A particle in a polyiamond of 37 triangles

·· ·· ·· ·· ▲A ·· ▲B ·· ▲C ··
·· ▲D ▼E ▲F ▼G ▲H ▼I ▲J ▼K ··
▲L ▼M ▲N ▼O ▲P ▼Q ▲R ▼S ▲T ▼U
▼V ▲W ▼X ▲Y ▼Z ▲a ▼b ▲c ▼d ··
·· ·· ▲e ▼f ▲g ▼h ▲i ▼j ▲k ··

These equilateral triangles of side 1 are joined along their common edges. Bound the lowest eigenvalue λ₁ of the continuum −∇² with hard walls. How much must be known about the higher levels?

Bounds are rounded outwards (lower ones down, upper ones up), and the tabulated levels μ are rounded down and Ritz values up. Gaps come from the printed bounds.

The area is 37√3/4, so Faber–Krahn gives λ₁ ≥ 1.134. Along the three lattice directions, chord lengths ℓ are at most (5, 5, 5) in Q, R and b; (5, 5, 4) in H, P, Y, Z and a; (5, 4, 4) in G, N, O, X, f, g and h. Each chord costs at least π²/ℓ², |∇ψ|² is 2/3 of the three squared derivatives' sum, and no triangle, listed or not, has a smaller Σ1/ℓ² than the first, so λ₁ ≥ (2π²/3)(1/25 + 1/25 + 1/25) ≥ 0.7895.

Crouzeix–Raviart functions are linear on each triangle and match only at edge midpoints. Their lowest level μ obeys μu = 16u − 4s, where s sums u over the other edges of an edge's two triangles. By Collatz–Wielandt, the largest s/u for any positive u on the 45 inner edges bounds μ from below:

edge | u | s | s/u ≤
AG | 31 | 53 + 62 = 115 | 3.710
BI | 29 | 60 + 47 = 107 | 3.690
CK | 9 | 30 | 3.334
DE | 17 | 23 + 37 = 60 | 3.530
DM | 23 | 17 + 21 + 46 = 84 | 3.653
EF | 37 | 17 + 53 + 67 = 137 | 3.703
FG | 53 | 31 + 37 + 67 + 62 = 197 | 3.717
FO | 67 | 37 + 53 + 70 + 89 = 249 | 3.717
GH | 62 | 31 + 53 + 60 + 84 = 228 | 3.678
HI | 60 | 29 + 62 + 84 + 47 = 222 | 3.700
HQ | 84 | 62 + 60 + 97 + 92 = 311 | 3.703
IJ | 47 | 29 + 60 + 30 + 54 = 173 | 3.681
JK | 30 | 9 + 47 + 54 = 110 | 3.667
JS | 54 | 47 + 30 + 75 + 48 = 200 | 3.704
LM | 21 | 23 + 9 + 46 = 78 | 3.715
LV | 9 | 21 + 12 = 33 | 3.667
MN | 46 | 23 + 21 + 70 + 57 = 171 | 3.718
NO | 70 | 67 + 46 + 57 + 89 = 259 | 3.700
NX | 57 | 46 + 70 + 35 + 60 = 211 | 3.702
OP | 89 | 67 + 70 + 97 + 95 = 329 | 3.697
PQ | 97 | 84 + 89 + 95 + 92 = 360 | 3.712
PZ | 95 | 89 + 97 + 79 + 86 = 351 | 3.695
QR | 92 | 84 + 97 + 75 + 84 = 340 | 3.696
RS | 75 | 54 + 92 + 84 + 48 = 278 | 3.707
Rb | 84 | 92 + 75 + 80 + 64 = 311 | 3.703
ST | 48 | 54 + 75 + 21 + 28 = 178 | 3.709
TU | 21 | 48 + 28 = 76 | 3.620
Td | 28 | 48 + 21 + 35 = 104 | 3.715
VW | 12 | 9 + 35 = 44 | 3.667
WX | 35 | 57 + 12 + 60 = 129 | 3.686
XY | 60 | 57 + 35 + 79 + 52 = 223 | 3.717
YZ | 79 | 95 + 60 + 52 + 86 = 293 | 3.709
Yf | 52 | 60 + 79 + 23 + 30 = 192 | 3.693
Za | 86 | 95 + 79 + 80 + 63 = 317 | 3.687
ab | 80 | 84 + 86 + 63 + 64 = 297 | 3.713
ah | 63 | 86 + 80 + 34 + 33 = 233 | 3.699
bc | 64 | 84 + 80 + 35 + 38 = 237 | 3.704
cd | 35 | 28 + 64 + 38 = 130 | 3.715
cj | 38 | 64 + 35 + 24 + 17 = 140 | 3.685
ef | 23 | 52 + 30 = 82 | 3.566
fg | 30 | 52 + 23 + 34 = 109 | 3.634
gh | 34 | 63 + 30 + 33 = 126 | 3.706
hi | 33 | 63 + 34 + 24 = 121 | 3.667
ij | 24 | 38 + 33 + 17 = 88 | 3.667
jk | 17 | 38 + 24 = 62 | 3.648

So μ ≥ 16 − 4×171/46 = 26/23, from MN. Liu's bound 1/λ₁ ≤ 1/μ + (0.1893h)² allows for what such functions miss on triangles of side h. With h = 1 it gives λ₁ ≥ 1.086. From above, take a continuous piecewise linear ψ with these values on the lattice with h = 1/2, where dots lie on the wall:

                     ·       ·       ·
                   ·   ·   ·   ·   ·   ·
         ·   ·   ·   3   ·   3   ·   0   ·
       ·   4   6   8   9   8   6   3   ·
     ·   5   9  13  15  15  12   7   ·   ·   ·
   ·   4   9  14  17  19  17  13   7   2   ·
 ·   2   6  11  16  19  19  16  11   5   ·
   ·   3   6  10  15  17  16  12   6   ·
     ·   ·   ·   8  12  13  11   7   ·
           ·   2   5   7   6   5   2   ·
         ·   ·   ·   ·   ·   ·   ·   ·   ·

With Σψ² = 6022 and Σψψ′ = 16434 over neighbouring pairs, λ₁ ≤ 32(18066 − 16434)/(18066 + 16434) ≤ 1.514. On finer meshes, the same two methods give:

h | edges | μ | lower | upper | gap/upper | time
1/2 | 201 | 1.3217 | 1.306 | 1.502 | 13% | 20 ms
1/4 | 846 | 1.3682 | 1.364 | 1.437 | 5.1% | 40 ms
1/8 | 3468 | 1.3868 | 1.385 | 1.415 | 2.1% | 0.1 s
1/16 | 14040 | 1.3944 | 1.394 | 1.406 | 0.85% | 1.0 s (also bounding λ₂ to λ₅)

The finest mesh also proves λ₂ ≥ ρ = 3.1. For a normalized trial state u of energy Λ < ρ and a field σ with div σ = −Λu, let η² = ∫|σ − ∇u|². Lehmann–Goerisch gives 1/λ₁ ≤ 1/Λ + ρη²/(Λ²(ρ − Λ)).

degree | triangles | η² | lower | upper Λ | gap/upper | time
2 | 148 | 0.0215 | 1.376 | 1.415 | 2.8% | 20 ms
4 | 148 | 0.0056 | 1.393 | 1.404 | 0.78% | 30 ms
2 | 276, graded | 0.00284 | 1.3971 | 1.40234 | 0.37% | 20 ms
4 | 404, graded | 2.6×10⁻⁵ | 1.399833 | 1.3998812 | 0.0034% | 70 ms

Keep degree 4 without grading, whose lowest Ritz values are 1.4034, 3.114, 3.850 and 5.469. With n states, ρ must bound level n + 1 and exceed the n-th of these.

n | source of ρ | ρ | λ₁ ≥ | gap/1.4034
1 | two equal discs (Krahn–Szegő) | 2.26 | 1.388 | 1.1%
1 | h = 1/2 | 2.89 | 1.392 | 0.81%
1 | h = 1/4 | 3.03 | 1.393 | 0.74%
1 | h = 1/16 | 3.10 | 1.393 | 0.74%
2 | h = 1/16 | 3.81 | 1.3945 | 0.63%
4 | h = 1/16 | 6.23 | 1.3961 | 0.52%